Bounds on the magnetization curve of the spin-1/2 Heisenberg antiferromagnet on the body-centred tetragonal lattice, J = (1/4, 1)

Spins 1/2 sit on the infinite body-centred tetragonal lattice (square layers, each over the squares' centres of the last). Its 3D cell has one site (A), and A(0,0,1) is A shifted by (0,0,1) cells. Each cell's six bonds form two symmetry classes:
class 1, J₁ = 1/4: A–A(0,0,1), A–A(1,−1,0) (in a layer, making sheets)
class 2, J₂ = 1: A–A(1,0,0), A–A(0,1,0), A–A(1,0,1), A–A(0,1,1) (between layers, making a connected net)
H = Σ J Sᵢ·Sⱼ − h Σ Sᶻᵢ counts each bond once, with ħ = 1. Bound the ground-state energy per site e at every h ≥ 0, and the field h* at which all spins become polarized.

Decimal bounds and ranges are rounded outwards (lower ends down, upper ends up). Gaps come from the rounded bounds.

Let c₁, c₂ be the mean of ⟨S·S⟩ over each class, and m that of ⟨Sᶻ⟩. Then e = (1/2)c₁ + 4c₂ − hm. A piece with total spin T has Tᶻ ≤ T, so any rising line under its levels, plotted against T, is an operator inequality in Tᶻ. Averaged over the piece's symmetry copies, it holds for these means in any state. S₁, S₂, … are a piece's spins as listed, and a sum of spins shares its letter with its quantum number.

The bond A–A(0,0,1) has levels −3/4, 1/4 at T = 0, 1, so c₁ ≥ max[−3/4, 2m − 3/4].
The bond A–A(1,0,0) likewise gives c₂ ≥ max[−3/4, 2m − 3/4].
(a) On the square pyramid {A, A(1,0,0), A(0,−1,−1), A(0,0,−1), A(1,−1,0)}, K = S₂+S₃, L = S₄+S₅ and T = S₁+K+L give S₁·K + S₁·L + K·L = (1/2)T(T+1) − (1/2)L(L+1) − (1/2)K(K+1) − 3/8. Its lowest level for each T is −2, −1/2, 2 at T = 1/2, 3/2, 5/2, and Tᶻ averages to 5m. So
  2c₁ + 6c₂ ≥ max[−2, (15/2)m − 11/4, (25/2)m − 17/4].
(b) On the eight-arm star {A, A(1,0,0), A(−1,0,0), A(0,1,0), A(0,−1,0), A(1,0,1), A(−1,0,−1), A(0,1,1), A(0,−1,−1)}, K = S₂+…+S₉ and T = S₁+K give S₁·K = (1/2)T(T+1) − (1/2)K(K+1) − 3/8. Its lowest level for each T is −1, −3/2, −2, −5/2, 2 at T = 1/2, 3/2, 5/2, 7/2, 9/2, and Tᶻ averages to 9m. So
  8c₂ ≥ max[−5/2, (81/2)m − 73/4].

Minimizing e under these, with c₁ ≤ 1/4, c₂ ≤ 1/4 and |m| ≤ 1/2, gives a broken line:
h | optimal c₁, c₂ | optimal m | e ≥
0 to 15/8 | −1/16, −5/16 | 1/10 | −41/32 − (1/10)h
15/8 to 5 | 1/4, −5/16 | 11/60 | −9/8 − (11/60)h
5 to 55/8 | 1/4, −7/36 | 5/18 | −47/72 − (5/18)h
55/8 to 65/8 | 1/5, −3/20 | 3/10 | −1/2 − (3/10)h
above 65/8 | 1/4, 1/4 | 1/2 | 9/8 − (1/2)h
As e is concave in h, and its slope is at least −1/2, only the corners need proof, each by a positive combination of the inequalities:
  h = 0: e = (1/2)(c₁ + 3c₂) + (5/2)c₂ ≥ −1/2 − 25/32 = −41/32
  h = 15/8: e = (1/8)(4c₁ + 12c₂ − 15m) + (5/2)c₂ ≥ −11/16 − 25/32 = −47/32
  h = 5: e = (5/6)(−c₁) + (1/3)(4c₁ + 12c₂ − 15m) ≥ −5/24 − 11/6 = −49/24
  h = 55/8: e = (5/2)(c₂ − 2m) + (1/8)(4c₁ + 12c₂ − 15m) ≥ −15/8 − 11/16 = −41/16
  h = 65/8: e = (5/2)(c₂ − 2m) + (1/8)(4c₁ + 12c₂ − 25m) ≥ −15/8 − 17/16 = −47/16

Trial states give upper bounds. In the cone state the spins have an azimuth advancing by 180°, 180° and 0° per cell along the axes, and one polar angle θ. So e ≤ −(7/8) sin²θ + (9/8) cos²θ − (1/2)h cos θ, which is least at cos θ = (1/8)h, up to 1.
State 1 has all spins up: c₁ = 1/4, c₂ = 1/4 and m = 1/2, so e ≤ 9/8 − (1/2)h.

The pieces are added one at a time below. Gaps are relative to 0.875, the size of the trial energy at h = 0. The last column is what the inequalities allow once e is at most the trial energy, before that is rounded.
h | e ≥ from bonds | with (a) | with (b) | e ≤ | gap | m over its saturated value
0 | −3.375 | −1.542 | −1.282 | −0.875 (cone) | 47% | ≤ 0.47
2 | −3.375 | −1.742 | −1.492 | −1.000 (cone) | 56% | ≤ 0.64
4 | −3.375 | −1.942 | −1.859 | −1.375 (cone) | 55% | 0.04 to 0.76
6 | −3.375 | −2.320 | −2.320 | −2.000 (cone) | 37% | 0.25 to 0.89
8 | −3.375 | −2.900 | −2.900 | −2.875 (state 1) | 2.9% | 0.55 to 1.00

Above h = 65/8 the lower bound equals the polarized state's energy, so h* ≤ 65/8. The cone is lower than that state up to h = 8. So 8.000 ≤ h* ≤ 8.125.